Free energy of a spin-1/2 Heisenberg cluster on a 2×4 square grid

Quantum spins a, b, c, d, e, f, g, h of size 1/2 have H = ΣJ S·S′ = a·b + c·d + e·f + g·h − 2 (a·e + b·c + b·f + c·g + d·h + f·g). With ħ and Boltzmann's constant 1, bound F = −T ln Z at T = 1.

Bounds are rounded outwards (lower ones down, upper ones up), and the gaps between them come from the printed numbers.

There are 2⁸ = 256 states. With X = S(S + 1) = 3/4, the means mₙ of Hⁿ over them are m₁ = 0, m₂ = ΣJ²XX′/3 = (4×(3/4)² + 6×4×(3/4)²)/3 = 21/4 and, with no triangles, m₃ = −ΣJ³XX′/6 = −(4×(3/4)² − 6×8×(3/4)²)/6 = 33/8. Exact integer traces give the next ones as 2451/32, 5625/32, 115839/64, 461685/64.

Adding angular momenta, a·b ≥ −3/4, −2 a·e ≥ −1/2, −2 c·(b + g) ≥ −1, −2 f·(b + g) ≥ −1, c·d ≥ −3/4, −2 d·h ≥ −1/2, e·f ≥ −3/4 and g·h ≥ −3/4, so H ≥ −6. Likewise a·b ≤ 1/4, −2 a·e ≤ 3/2, −2 c·(b + g) ≤ 2, −2 f·(b + g) ≤ 2, c·d ≤ 1/4, −2 d·h ≤ 3/2, e·f ≤ 1/4 and g·h ≤ 1/4, so H ≤ 8.

Z/256 is the mean over the spectrum of φ(x) = exp(−x), whose derivatives alternate in sign. A Gauss, Radau or Lobatto rule replaces the spectrum by a few weighted nodes with the same first K moments. It fixes none, one or both of those two ends as nodes, and the others are the roots of an orthogonal polynomial. By Hermite's remainder it overestimates Z if it has a node at −6, and otherwise underestimates it.
K = 2: Radau gives (7/55) φ(−6) + (48/55) φ(7/8) ≈ 51.35 + 0.36, so F ≥ −9.491.
   Radau gives (256/277) φ(−21/32) + (21/277) φ(8) ≈ 1.781 + 3×10⁻⁵, so F ≤ −6.122.
K = 3: Lobatto gives 0.07484 φ(−6) + 0.8855 φ(17/114) + 0.03962 φ(8) ≈ 30.19 + 0.76 + 1×10⁻⁵, so F ≥ −8.978.
   Gauss, from the roots of 28x² − 22x − 147, gives 0.5845 φ((11 − √4237)/28) + 0.4155 φ((11 + √4237)/28) ≈ 4.034 + 0.027, so F ≤ −6.946.
K = 4: Radau, from the roots of 2648x² − 5988x − 10483, gives 0.02831 φ(−6) + 0.6888 φ(−1.158) + 0.2829 φ(3.419) ≈ 11.42 + 2.19 + 0.01, so F ≥ −8.157.
   Radau, from the roots of 904x² + 492x − 3957, gives 0.4554 φ(−2.382) + 0.53092 φ(1.8377) + 0.01364 φ(8) ≈ 4.930 + 0.085 + 5×10⁻⁶, so F ≤ −7.157.
K = 5: Lobatto, from the roots of 888680x² − 719964x − 3710453, gives 0.01699 φ(−6) + 0.5738 φ(−1.678) + 0.4007 φ(2.488) + 0.008463 φ(8) ≈ 6.854 + 3.073 + 0.033 + 3×10⁻⁶, so F ≥ −7.844.
   Gauss, from the roots of x³ − 2.05162x² − 12.9773x + 6.64602, gives 0.28236 φ(−3.0043) + 0.59507 φ(0.4838) + 0.12257 φ(4.572) ≈ 5.696 + 0.367 + 0.001, so F ≤ −7.347.
K = 6: Radau, from the roots of x³ − 3.87249x² − 8.85971x + 13.8545, gives 0.008152 φ(−6) + 0.40006 φ(−2.3619) + 0.5127 φ(1.155) + 0.07910 φ(5.080) ≈ 3.289 + 4.245 + 0.162 + 0.0005, so F ≥ −7.586.
   Radau, from the roots of x³ − 0.100640x² − 11.9155x − 1.89385, gives 0.207889 φ(−3.31825) + 0.5787 φ(−0.1595) + 0.2092 φ(3.578) + 0.004170 φ(8) ≈ 5.740 + 0.679 + 0.006 + 1×10⁻⁶, so F ≤ −7.405.

Twenty traces took 0.04 s. Gaps are relative to −T ln 256 − F, which is 1.91 at the last row's midpoint, and some odd K are skipped.
K | F ≥ | F ≤ | gap
6 | −7.586 | −7.405 | 9.5%
7 | −7.508 | −7.439 | 3.6%
8 | −7.470 | −7.449 | 1.1%
9 | −7.4595 | −7.4534 | 0.32%
10 | −7.4560 | −7.4544 | 0.084%
12 | −7.454957 | −7.454872 | 0.0045%
14 | −7.4549045 | −7.4549015 | 0.00016%
15 | −7.45490334 | −7.45490271 | 3.3×10⁻⁵%
For the lower bound at K = 6, the floor −4.86 from a certified diagonalization gives −7.514.

The susceptibility has χT = tr M²e^(−H/T)/Z, with M = ΣSᶻ. The same rules bound that trace, on the spectrum weighted by M², and it is divided by the opposite bound on Z. The mean of M² over all states is ΣX/3 = 2, that of M²H is (2/9)ΣJXX′ = −1, and higher powers of H give 33/4, −4, 161/2, 399/16. With K = 12:
T | F ≥ | F ≤ | χT ≥ | χT ≤
4 | −22.792 | −22.791 | 2.173 | 2.174
2 | −12.218 | −12.217 | 2.187 | 2.188
1 | −7.455 | −7.454 | 1.882 | 1.883
1/2 | −5.62 | −5.59 | 1.05 | 1.11
1/4 | −5.36 | −4.94 | 0.08 | 1.98